E⊗e Jahn–Teller model: lowest level of a sector

A doublet (σz = ±1, σ₊ = σ₋† = |↑⟩⟨↓|) couples to the two circular components a and b of an untruncated vibration. In units of a's quantum,
H = a†a + b†b + 1.5(aσ₊ + a†σ₋) + 1.5(b†σ₊ + bσ₋).
Enclose the lowest energy E among the states that H connects to |0,1,↓⟩ (no quanta in a, one in b).

Bounds are rounded outwards (lower ones down, upper ones up). Gaps, misses and percentage errors come from the printed numbers.

aσ₊ annihilates |0,1,↓⟩, and b†σ₊ and a†σ₋ alternately generate |0,1,↓⟩, |0,2,↑⟩, |1,2,↓⟩, |1,3,↑⟩, |2,3,↓⟩, …. In this chain d(n) = ⟨n|H|n⟩ and β(n) = ⟨n−1|H|n⟩², counting sites from 0.
|j,j+1,↓⟩: d(2j) = j + (j+1) = 2j + 1, β(2j) = 2.25j.
|j,j+2,↑⟩: d(2j+1) = j + (j+2) = 2j + 2, β(2j+1) = 2.25(j+2).
Thus d = 1, 2, 3, 4, 5, 6, 7, 8, … and β = 0, 4.5, 2.25, 6.75, 4.5, 9, 6.75, 11.25, ….

For any weight q > 0, a link can lower the energy by at most qψ(n)² + (β/q)ψ(n−1)², by a completed square. So H ≥ diag R, with R(n) = d(n) − q(n) − β(n+1)/q(n+1) and q(0) = 0. The weights q(2j) = 2j and q(2j+1) = j+2 give
R(2j) = 2j + 1 − 2j − 2.25 = −1.25,
R(2j+1) = 2j + 2 − (j+2) − 1.125 = j − 1.125.
So R = −1.25, −1.125, −1.25, −0.125, −1.25, … and E ≥ R(0) = −1.25.

Now keep sites 0 to 7 exact. For the tail, q(2j) = 1.25j and q(2j+1) = 1.25(j+2) give
R(2j) = 2j + 1 − 1.25j − 1.8 = 0.75j − 0.8,
R(2j+1) = 2j + 2 − 1.25(j+2) − 1.8 = 0.75j − 2.3.
Beyond site 7, R(n) ≥ R(9) = 0.7 ≥ x = −1.084, so there the pivots of H − x, eliminated inwards by p(n) = d(n) − x − β(n+1)/p(n+1), are at least q(n). From q(8) = 5, rounding down:
p(7): 9.084 − 9/5 → 7.284
p(6): 8.084 − 11.25/7.284 → 6.539
p(5): 7.084 − 6.75/6.539 → 6.051
p(4): 6.084 − 9/6.051 → 4.596
p(3): 5.084 − 4.5/4.596 → 4.104
p(2): 4.084 − 6.75/4.104 → 2.439
p(1): 3.084 − 2.25/2.439 → 2.161
p(0): 2.084 − 4.5/2.161 → 0.001
All are positive, so E ≥ −1.084. The state ψ = (50, −49, 30, −19, 9, −4, 2, −1) has Σψ² = 6264 and Σdψ² = 2500 + 4802 + 2700 + 1444 + 405 + 96 + 28 + 8 = 11983, and the links subtract 2(2450√4.5 + 1470√2.25 + 570√6.75 + 171√4.5 + 36√9 + 8√6.75 + 2√11.25) ≥ 18762.7, so ⟨H⟩ ≤ (11983 − 18762.7)/6264 ≤ −1.082.

The coupling lowers the level by S = d(0) − E ≈ 2.08. Each row is a separate certificate, whose pivots keep more digits than the worked ones.
last site kept | lower (pivots) | upper (chain cut there) | gap/S | time
1 | −1.56 | −0.67 | 0.43 | 2 ms
2 | −1.55 (tail) | −0.91 | 0.31 | 2 ms
4 | −1.088 | −1.070 | 0.0087 | 3 ms
6 | −1.08320 | −1.08248 | 3.5e-4 | 3 ms
9 | −1.0829953 | −1.0829930 | 1.1e-6 | 4 ms
11 | −1.082994260 | −1.082994236 | 1.2e-8 | 4 ms
(tail): set by the least R further out.

The bound −1.25 misses by 8.0% of S, of which 72% is ⟨R⟩ − R(0) and 28% the dropped squares. Uncertified, ⟨a†a⟩ ≈ 0.236, ⟨b†b⟩ ≈ 1.68 and ⟨σz⟩ ≈ −0.111.

Second-order perturbation theory about site 0 gives 1 − 4.5/1 ≈ −3.500, which is too low by 116% of S. Fourth order adds (4.5/1²)(4.5/1 − 2.25/2) ≈ 15.188, and the sum, 11.688, is too high by 614% of S.

With the couplings scaled by λ, new round weights, and the miss and S taken from each row's upper bound:
λ | bound from the least R | E | its miss/S
0.25 | 0.656 | [0.760, 0.761] | 44%
0.5 | 0.125 | [0.250, 0.251] | 17%
1.5 | −3.625 | [−2.761, −2.760] | 23%
2 | −5.500 | [−4.855, −4.854] | 11%
3 | −14.50 | [−10.57, −10.56] | 34%